Contact forces on a line: energy bounds for AAAABC with masses 4 : 1 : 3

Particles on a continuous line, at zero total momentum, have H = Σpᵢ²/2mᵢ − Σgᵢⱼ δ(xᵢ − xⱼ), with ħ = 1, masses m_A = 4, m_B = 1 and m_C = 3, and couplings g_AA = 1, g_AB = 4, g_AC = 4 and g_BC = −1. Like particles are bosons. Bound the bottom E of the spectrum of AAAABC, and test its stability.

Bounds given as decimals are rounded outwards (lower ones down, upper ones up), and decimal values of ε down. Percentages come from the printed numbers.

Pairs. If the kinetic energy is shared out as Σaᵢⱼpᵢⱼ², with pᵢⱼ conjugate to xᵢ − xⱼ, each attractive pair contributes at least −g²/4a. With μ the reduced mass, the naive a = 1/(10μ) drops the pairs' overall motion, and Hall and Post's a = (mᵢ + mⱼ)/(2μΣm) does not. Their optimized version also mixes spectators' momenta into each pᵢⱼ (particles are numbered alphabetically). Percentages are gaps to the best upper bound, relative to its size.
The attractive pairs AA, AB and AC get a = (1/20, 1/8, 7/120) and E ≥ 6 × (−5) + 4 × (−32) + 4 × (−480/7) = −3026/7 (175%), or a = (1/10, 5/32, 49/480) and E ≥ 6 × (−5/2) + 4 × (−128/5) + 4 × (−1920/49) ≥ −274.2 (74%). With p₁₂ = (p₁ − p₂)/2, p₁₅ = (p₁ − p₅)/2 + (24/127)(p₂ + p₃ + p₄) + (31/127)p₆ and p₁₆ = (p₁ − p₆)/2 − (13/132)(p₂ + p₃ + p₄) + (1/132)p₅, the shares can be a = (0.044987, 0.22538, 0.16251), rounded down, and E ≥ −202.8 (29%).

Orderings. Cut space into the orderings of the particles, and split each contact's g into shares y and y′ for the two orderings that meet there. In one ordering, give the particles numbers u that step up by y from left to right. Completing the squares |∂ᵢΨ + 2mᵢuᵢΨ|², with Σmu shifted to 0, absorbs those shares and leaves the energy ε = −2[Σmu² − (Σmu)²/Σm], so E ≥ min ε. One choice is y = g/2. Another is Barta's, 2mᵢuᵢ = −∂ᵢ ln ψ for ψ = exp(−Σκᵢⱼ|xᵢ − xⱼ|) with κ = μg, and then ε is ψ's local energy. Mirror images are counted together.
Here κ = 2 (AA), 16/5 (AB), 48/7 (AC) and −3/4 (BC).
ordering | ε for y = g/2 | 2mu from ψ | its ε
AAAABC | −1859/40 | −562/35, −422/35, −282/35, −142/35, 271/20, 747/28 | −271.0
AAAACB | −2179/40 | −562/35, −422/35, −282/35, −142/35, 789/28, 241/20 | −265.6
AAABAC | −272 | −562/35, −422/35, −282/35, 143/20, 82/35, 747/28 | −203.4
AAABCA | −4339/40 | −562/35, −422/35, −282/35, 143/20, 363/28, 562/35 | −144.4
AAACAB | −928/5 | −562/35, −422/35, −282/35, 405/28, 338/35, 241/20 | −177.7
AAACBA | −4499/40 | −562/35, −422/35, −282/35, 405/28, 113/20, 562/35 | −5663/40
AABAAC | −10691/40 | −562/35, −422/35, 3/4, −58/35, 82/35, 747/28 | −170.4
AABACA | −2152/5 | −562/35, −422/35, 3/4, −58/35, 363/28, 562/35 | −111.3
AABCAA | −5219/40 | −562/35, −422/35, 3/4, −3/4, 422/35, 562/35 | −101.2
AACAAB | −8099/40 | −562/35, −422/35, 3/4, 198/35, 338/35, 241/20 | −138.8
AACABA | −2008/5 | −562/35, −422/35, 3/4, 198/35, 113/20, 562/35 | −102.7
ABAAAC | −1991/10 | −562/35, −113/20, −198/35, −58/35, 82/35, 747/28 | −171.9
ABAACA | −13139/40 | −562/35, −113/20, −198/35, −58/35, 363/28, 562/35 | −4511/40
ACAAAB | −1631/10 | −562/35, −363/28, 58/35, 198/35, 338/35, 241/20 | −148.9
BAAAAC | −2699/40 | −241/20, −338/35, −198/35, −58/35, 82/35, 747/28 | −208.0
Halving is limited by AABACA, where u = (0, 1/2, 5/2, 9/2, 13/2, 17/2) and E ≥ −2[504 − 76²/20] = −2152/5 (174%). Barta's choice is limited by AAAABC, and gives E ≥ −271.0 (72%).

Best shares. Maximizing min ε, with y + y′ ≥ g at each contact, is a convex problem, whose solution is rounded here. The last column compares its multipliers with the orderings' probabilities in the best one-term trial state, each rounded so that they add up to 1.
ordering | y | ε | probability
AAAABC | 0.5, 0.5, 0.5, 5.51, −2.03 | −159.9 | 0.041 / 0.030
AAAACB | 0.5, 0.5, 0.5, 3.81, 1.03 | −160.2 | 0.088 / 0.066
AAABAC | 0.5, 0.5, 3.44, −1.51, 2.8 | −160.3 | 0.041 / 0.035
AAABCA | 0.5, 0.5, 3.92, −1.2, 1.2 | −160.8 | 0.041 / 0.047
AAACAB | 0.5, 0.5, 2.69, 0.19, 3.42 | −159.6 | 0.105 / 0.096
AAACBA | 0.5, 0.5, 3.08, 0.2, 0.58 | −159.5 | 0.051 / 0.059
AABAAC | 0.5, 1.5, 0.56, 0.5, 3.03 | −159.7 | 0.045 / 0.042
AABACA | 0.5, 1.85, 0.08, 1.83, 0.97 | −159.8 | 0.046 / 0.057
AABCAA | 0.5, 2.27, −0.5, 2.17, 0.5 | −160.2 | 0.044 / 0.056
AACAAB | 0.5, 1.63, 1.31, 0.5, 3.84 | −160.4 | 0.113 / 0.115
AACABA | 0.5, 1.92, 0.92, 1.73, 0.16 | −160.4 | 0.056 / 0.071
ABAAAC | −0.33, 2.5, 0.5, 0.5, 3.19 | −160.1 | 0.055 / 0.053
ABAACA | −0.1, 2.15, 0.5, 2.08, 0.81 | −160.0 | 0.058 / 0.071
ACAAAB | 0.59, 2.37, 0.5, 0.5, 4.1 | −159.7 | 0.113 / 0.115
BAAAAC | 4.33, 0.5, 0.5, 0.5, 3.41 | −160.0 | 0.103 / 0.087
So E ≥ −160.8, and with six decimals in y, E ≥ −160.0 (1.8%, 0.1 s).

Upper bounds. The state exp(−Σ c × gap between neighbours) is continuous if each rate c depends only on the two groups that the gap separates, and an ordering then has weight Π1/c, as does its mirror image.
Barta's ψ has c = 562/35 (A|AAABC), 241/20 (B|AAAAC), 747/28 (C|AAAAB), 984/35 (AA|AABC), 3039/140 (AB|AAAC), 4063/140 (AC|AAAB), 1408/35 (BC|AAAA), 1266/35 (AAA|ABC) and 3831/140 (AAB|AAC), and the weighted mean of its unrounded ε gives E ≤ −152.5. Rates (18, 11, 24, 30, 24, 30, 35, 36, 30) give −156.3, and a sum of six such terms gives −157.2 (13 s).

Result. The same method bounds the fragments, whose energies are the break-up thresholds. For the whole cluster, −160.0 ≤ E ≤ −157.2. The thresholds obey E(AAAAC) ≥ −100.6, E(AAABC) ≥ −99.2, E(AAAC) + E(AB) ≥ −69.8 and E(AAAAB) ≥ −63.7, and the rest are no lower than the last, so AAAABC is stable by at least 56.